Four estimates tested against bounds for the three-state quantum Potts model on a star with four arms

The bonds ⟨ij⟩ are 1–2, 1–3, 1–4, 1–5. Each site has one of three colours. A bond with equal colours has energy J, and each change of one site's colour has amplitude −h. On which side of the lowest eigenvalue E₀ do the usual estimates from three moments of a state φ fall?
  (a) J = 3; h = 2; φ is spread over all configurations
  (b) J = 2; h = 3; φ is spread over all configurations

Bounds are rounded outwards (lower ones down, upper ones up), while estimates and Ritz values are rounded to the nearest. Percentages come from the rounded numbers as printed.

(a) No off-diagonal element is positive, so by Perron–Frobenius some ground state is nonnegative and has every symmetry. Up to the site permutations (2 3 4 5) and (2 3), and renaming the colours, the amplitudes (with their weights) are ψ₁ on AAAAA (3), ψ₂ on AAAAB (24), ψ₃ on AAABB (36), ψ₄ on AAABC (36), ψ₅ on AABBB (24), ψ₆ on AABBC (72), ψ₇ on ABBBB (6), ψ₈ on ABBBC (24), ψ₉ on ABBCC (18). The weight w counts the configurations that share an amplitude. H is symmetric for the squared norm Σ wψ², and ⟨H⟩ = Σ wψ(Hψ)/Σ wψ². On the amplitudes, H acts as
  (Hψ)₁ = 12ψ₁ − 16ψ₂ − 4ψ₇
  (Hψ)₂ = −2ψ₁ + 7ψ₂ − 6ψ₃ − 6ψ₄ − 2ψ₅ − 2ψ₈
  (Hψ)₃ = −4ψ₂ + 4ψ₃ − 4ψ₄ − 4ψ₅ − 4ψ₆ − 2ψ₉
  (Hψ)₄ = −4ψ₂ − 4ψ₃ + 6ψ₄ − 12ψ₆
  (Hψ)₅ = −2ψ₂ − 6ψ₃ + 3ψ₅ − 6ψ₆ − 2ψ₇ − 4ψ₈
  (Hψ)₆ = −2ψ₃ − 6ψ₄ − 2ψ₅ − 3ψ₆ − 2ψ₈ − 2ψ₉
  (Hψ)₇ = −2ψ₁ − 8ψ₅ − 2ψ₇ − 8ψ₈
  (Hψ)₈ = −2ψ₂ − 4ψ₅ − 6ψ₆ − 2ψ₇ − 6ψ₉
  (Hψ)₉ = −4ψ₃ − 8ψ₆ − 8ψ₈

φ = (1, 1, 1, 1, 1, 1, 1, 1, 1) has Hφ = (−8, −11, −14, −14, −17, −17, −20, −20, −20) and H²φ = (160, 181, 220, 220, 277, 277, 352, 352, 352). Its means of H, H² and H³ are −3888/243, 64152/243, −1063368/243, so its energy is η = −16, with variance σ² = 8 and third central moment κ = 104. In the span of φ and Hφ, the Ritz values are η + y ± √(y² + σ²) with y = κ/(2σ²), here −19/2 ± √(169/4 + 8) ≈ −16.589, −2.411, and φ's squared overlap with the lower state is p = [1 + y/√(y² + σ²)]/2 ≈ 0.958.

For any positive ψ, the lowest level is a weighted average of the entry-by-entry ratios Hψ/ψ, as the overlap of ψ with that nonnegative ground state shows. So the least ratio is a lower bound (Barta), while ⟨H⟩ is an upper bound. ψ = (22, 26, 32, 32, 41, 40, 54, 53, 53) gives Hψ = (−368, −434, −534, −520, −681, −670, −904, −882, −872), with ratios of about −16.73, −16.69, −16.69, −16.25, −16.61, −16.75, −16.74, −16.64, −16.45. The least gives E₀ ≥ −67/4 = −16.75, and ⟨H⟩ = (−24288 − 270816 − 615168 − 599040 − 670104 − 1929600 − 292896 − 1121904 − 831888)/(1452 + 16224 + 36864 + 36864 + 40344 + 115200 + 17496 + 67416 + 50562) ≤ −16.6196.

Hence −16.75 ≤ E₀ ≤ −16.6196, a gap of 0.78% of the trial energy's depth below the best unsymmetrized configuration (at 0). Numerically (uncertified) E₀ ≈ −16.6205, so the lower bound has over 99% of the slack.

Set against that enclosure, the estimates from φ (with the Ritz values and p unrounded) are
  Weinstein, η − σ: −18.828, below E₀
  Temple, η − σ²/(β − η) with the upper Ritz value for β: −16.589, above E₀
  Davidson, which multiplies the lower Ritz value's gain on η by 2 − p: −16.613, above E₀
  connected moments, η − σ⁴/κ: −16.615, above E₀
Temple's formula has returned the lower Ritz value, an upper bound: it needs a β that is at most the second level.

(b) Now
  (Hψ)₁ = 8ψ₁ − 24ψ₂ − 6ψ₇
  (Hψ)₂ = −3ψ₁ + 3ψ₂ − 9ψ₃ − 9ψ₄ − 3ψ₅ − 3ψ₈
  (Hψ)₃ = −6ψ₂ + ψ₃ − 6ψ₄ − 6ψ₅ − 6ψ₆ − 3ψ₉
  (Hψ)₄ = −6ψ₂ − 6ψ₃ + 4ψ₄ − 18ψ₆
  (Hψ)₅ = −3ψ₂ − 9ψ₃ + 2ψ₅ − 9ψ₆ − 3ψ₇ − 6ψ₈
  (Hψ)₆ = −3ψ₃ − 9ψ₄ − 3ψ₅ − 7ψ₆ − 3ψ₈ − 3ψ₉
  (Hψ)₇ = −3ψ₁ − 12ψ₅ − 3ψ₇ − 12ψ₈
  (Hψ)₈ = −3ψ₂ − 6ψ₅ − 9ψ₆ − 3ψ₇ − 9ψ₉
  (Hψ)₉ = −6ψ₃ − 12ψ₆ − 12ψ₈

φ = (1, 1, 1, 1, 1, 1, 1, 1, 1) has Hφ = (−22, −24, −26, −26, −28, −28, −30, −30, −30) and H²φ = (580, 636, 700, 700, 772, 772, 852, 852, 852). Its means of H, H² and H³ are −6642/243, 182412/243, −5017032/243, so η = −82/3, with σ² = 32/9 and κ = 1792/27. The Ritz values are −18 ± √(784/9 + 32/9) ≈ −27.522, −8.478, and p ≈ 0.990.

ψ = (35, 38, 42, 42, 47, 47, 53, 53, 53) gives Hψ = (−950, −1047, −1161, −1158, −1298, −1292, −1464, −1455, −1452), with ratios of about −27.14, −27.55, −27.64, −27.57, −27.62, −27.49, −27.62, −27.45, −27.40. The least gives E₀ ≥ −387/14 ≥ −27.6429, and ⟨H⟩ = (−99750 − 954864 − 1755432 − 1750896 − 1464144 − 4372128 − 465552 − 1850760 − 1385208)/(3675 + 34656 + 63504 + 63504 + 53016 + 159048 + 16854 + 67416 + 50562) ≤ −27.5239.

Hence −27.6429 ≤ E₀ ≤ −27.5239, a gap of 0.43% of the trial energy's depth below the best unsymmetrized configuration (at 0). Numerically E₀ ≈ −27.5242, so the lower bound has over 99% of the slack.

Set against that enclosure, the estimates from φ (with the Ritz values and p unrounded) are
  Weinstein: −29.219, below E₀
  Temple: −27.522, above E₀
  Davidson: −27.5238, above E₀
  connected moments: −27.5238, above E₀